Spin-1 Ising chain, with J₁, J₂, K₁, K₂, W and D

An infinite chain has spins S = 0 or ±1. The energy is the sum over i of w = J₁Sᵢ₋₁Sᵢ + J₂Sᵢ₋₂Sᵢ + K₁Sᵢ₋₁²Sᵢ² + K₂Sᵢ₋₂²Sᵢ² + WSᵢ₋₂Sᵢ₋₁Sᵢ + DSᵢ². Bound the least energy per site, E₀, over all sequences, for (J₁, J₂, K₁, K₂, W, D) = (2, −1, −1, 2, −2, 2), (2, −2, −1, 7, 2, −2) and (2, 2, −2, 3, −1, 1).

A sequence is a walk v → v′ on 9 states, the last two symbols, and w(x) is the cost of appending x. For any function u, u(v′) − u(v) telescopes, so E₀ ≥ min [w + u(v′) − u(v)] over all steps. Any cycle's mean cost is an upper bound, and the best u reaches the minimum mean cycle.

For (2, −1, −1, 2, −2, 2), no step is cheaper than appending − to −+, so E₀ ≥ −2 − 1 − 1 + 2 − 2 + 2 = −2. Let fₖ(v) = min [w + fₖ₋₁(v′)], with f₀ = 0, be the least cost of k steps from v.

v | w(+) | w(0) | w(−) | f₁ | f₂ | f₃ | f₄
++ | 2 | 0 | 4 | 0 | 0 | 0 | 0
+0 | 3 | 0 | 5 | 0 | 0 | 0 | −1
+− | 2 | 0 | 4 | 0 | 0 | 0 | 0
0+ | 3 | 0 | −1 | −1 | −1 | −1 | −1
00 | 2 | 0 | 2 | 0 | 0 | −1 | −1
0− | −1 | 0 | 3 | −1 | −3 | −3 | −3
−+ | 8 | 0 | −2 | −2 | −2 | −2 | −2
−0 | 5 | 0 | 3 | 0 | 0 | 0 | −1
−− | 0 | 0 | 6 | 0 | −2 | −2 | −2

Cutting the walk into free pieces of k steps gives E₀ ≥ min fₖ/k = −2, −3/2, −1, −3/4. Karp's algorithm finds the cycle (+−00−), which gives E₀ ≤ −1/5, leaving gaps of 29%, 21%, 13%, 8.9%. Gaps are relative to the full range of the energy per site, from the minimum to the maximum mean cycle, 31/5. Take u = min [fₖ + (1/5)k] over k = 0 to 4. Then no excess Δ = w + u(v′) − u(v) + 1/5 is negative:

v | u | Δ(+) | Δ(0) | Δ(−)
++ | 0 | 11/5 | 0 | 21/5
+0 | −1/5 | 13/5 | 0 | 14/5
+− | 0 | 2/5 | 0 | 13/5
0+ | −4/5 | 4 | 4/5 | 0
00 | −2/5 | 9/5 | 1/5 | 0
0− | −13/5 | 0 | 13/5 | 21/5
−+ | −9/5 | 10 | 9/5 | 0
−0 | −1/5 | 23/5 | 0 | 4/5
−− | −8/5 | 0 | 8/5 | 31/5

Δ vanishes along 0− → −+ → +− → −0 → 00 → 0−, which repeats (+−00−), so E₀ = (J₂ + 2K₁ + K₂ + W + 3D − 2J₁)/5 = −1/5. No other cycle ties. A cheapest fault, …(+−00−) +−000− (+−00−)…, pays 1/5 on 00 → 00. Now vary J₂ alone. As E₀ is concave, certificates at the crossings and limits (not shown) prove the whole table.

a ground state | E₀ | range
(+−) | 1 + J₂ | J₂ ≤ −5/4
(+−00−) | J₂/5 | −5/4 ≤ J₂ ≤ 0
(0) | 0 | 0 ≤ J₂ ≤ 1
(+−−) | (1 − J₂)/3 | 1 ≤ J₂ ≤ 4
(++−−) | 3 − J₂ | J₂ ≥ 4

For (2, −2, −1, 7, 2, −2), no step is cheaper than appending − to 0+, so E₀ ≥ −2 − 1 − 2 = −5.

v | w(+) | w(0) | w(−) | f₁ | f₂ | f₃ | f₄
++ | 6 | 0 | 2 | 0 | 0 | −2 | −7
+0 | 3 | 0 | 7 | 0 | −2 | −7 | −9
+− | −2 | 0 | 10 | −2 | −2 | −2 | −7
0+ | −1 | 0 | −5 | −5 | −7 | −7 | −7
00 | −2 | 0 | −2 | −2 | −7 | −9 | −9
0− | −5 | 0 | −1 | −5 | −5 | −5 | −7
−+ | 6 | 0 | 2 | 0 | 0 | −2 | −7
−0 | 7 | 0 | 3 | 0 | −2 | −7 | −9
−− | 6 | 0 | 2 | 0 | 0 | −2 | −7

So E₀ ≥ min fₖ/k = −5, −7/2, −3, −9/4. Karp's algorithm finds the cycle (+00+−), which gives E₀ ≤ −9/5, leaving gaps of 41%, 22%, 15%, 5.8%. Gaps are relative to the full range, 39/5. Take u = min [fₖ + (9/5)k] over k = 0 to 4. Then no excess Δ = w + u(v′) − u(v) + 9/5 is negative:

v | u | Δ(+) | Δ(0) | Δ(−)
++ | 0 | 39/5 | 0 | 18/5
+0 | −9/5 | 16/5 | 0 | 37/5
+− | −1/5 | 0 | 1/5 | 12
0+ | −17/5 | 21/5 | 17/5 | 0
00 | −18/5 | 0 | 9/5 | 1/5
0− | −16/5 | 0 | 16/5 | 4
−+ | 0 | 39/5 | 0 | 18/5
−0 | −9/5 | 36/5 | 0 | 17/5
−− | 0 | 39/5 | 0 | 19/5

Δ vanishes along +− → −+ → +0 → 00 → 0+ → +−, which repeats (+00+−), so E₀ = (J₂ + 2K₁ + K₂ + 3D − 2J₁ − W)/5 = −9/5. No other cycle ties. A cheapest fault, …(+00+−) 00+− (+00+−)…, pays 1/5 on +− → −0. Now vary J₂ alone.

a ground state | E₀ | range
(+−) | 2 + J₂ | J₂ ≤ −17/4
(+00+−) | (J₂ − 7)/5 | −17/4 ≤ J₂ ≤ −7/4
(+00−) | −7/4 | −7/4 ≤ J₂ ≤ 15/4
(++−00−) | (−3 − 2J₂)/6 | 15/4 ≤ J₂ ≤ 27/4
(++−−) | 4 − J₂ | J₂ ≥ 27/4

For (2, 2, −2, 3, −1, 1), no step is cheaper than appending − to 0+, so E₀ ≥ −2 − 2 + 1 = −3.

v | w(+) | w(0) | w(−) | f₁ | f₂ | f₃ | f₄ | f₅
++ | 5 | 0 | −1 | −1 | −1 | −3 | −3 | −3
+0 | 6 | 0 | 2 | 0 | −1 | −2 | −2 | −4
+− | 3 | 0 | 1 | 0 | −2 | −2 | −2 | −3
0+ | 1 | 0 | −3 | −3 | −3 | −5 | −5 | −5
00 | 1 | 0 | 1 | 0 | −2 | −2 | −4 | −4
0− | −3 | 0 | 1 | −3 | −3 | −3 | −4 | −5
−+ | 3 | 0 | 1 | 0 | 0 | −1 | −2 | −2
−0 | 2 | 0 | 6 | 0 | −1 | −2 | −3 | −4
−− | −3 | 0 | 7 | −3 | −3 | −3 | −4 | −5

So E₀ ≥ min fₖ/k = −3, −3/2, −5/3, −5/4, −1. Karp's algorithm finds the cycle (+00+−−), which gives E₀ ≤ −2/3, leaving gaps of 30%, 11%, 13%, 7.6%, 4.3%. Gaps are relative to the full range, 23/3. Take u = min [fₖ + (2/3)k] over k = 0 to 5. Then no excess Δ = w + u(v′) − u(v) + 2/3 is negative:

v | u | Δ(+) | Δ(0) | Δ(−)
++ | −1 | 17/3 | 1 | 0
+0 | −2/3 | 13/3 | 0 | 1
+− | −2/3 | 13/3 | 2/3 | 0
0+ | −3 | 11/3 | 3 | 0
00 | −4/3 | 0 | 2/3 | 2/3
0− | −7/3 | 0 | 7/3 | 5/3
−+ | 0 | 8/3 | 0 | 1
−0 | −2/3 | 1/3 | 0 | 5
−− | −7/3 | 0 | 7/3 | 23/3

Δ vanishes along −− → −+ → +0 → 00 → 0+ → +− → −−, which repeats (+00+−−), so E₀ = (3K₁ + 2K₂ + 2W + 4D − J₁ − 2J₂)/6 = −2/3. No other cycle ties. A cheapest fault, …(+00+−−) +000+−− (+00+−−)…, pays 2/3 on 00 → 00. Now vary W alone.

a ground state | E₀ | range
(+−−) | (2 + 3W)/3 | W ≤ −3/2
(+00+−−) | (W − 1)/3 | −3/2 ≤ W ≤ −1/2
(+00−) | −1/2 | −1/2 ≤ W ≤ 1/2
(++−00−) | (−1 − W)/3 | 1/2 ≤ W ≤ 3/2
(++−) | (2 − 3W)/3 | W ≥ 3/2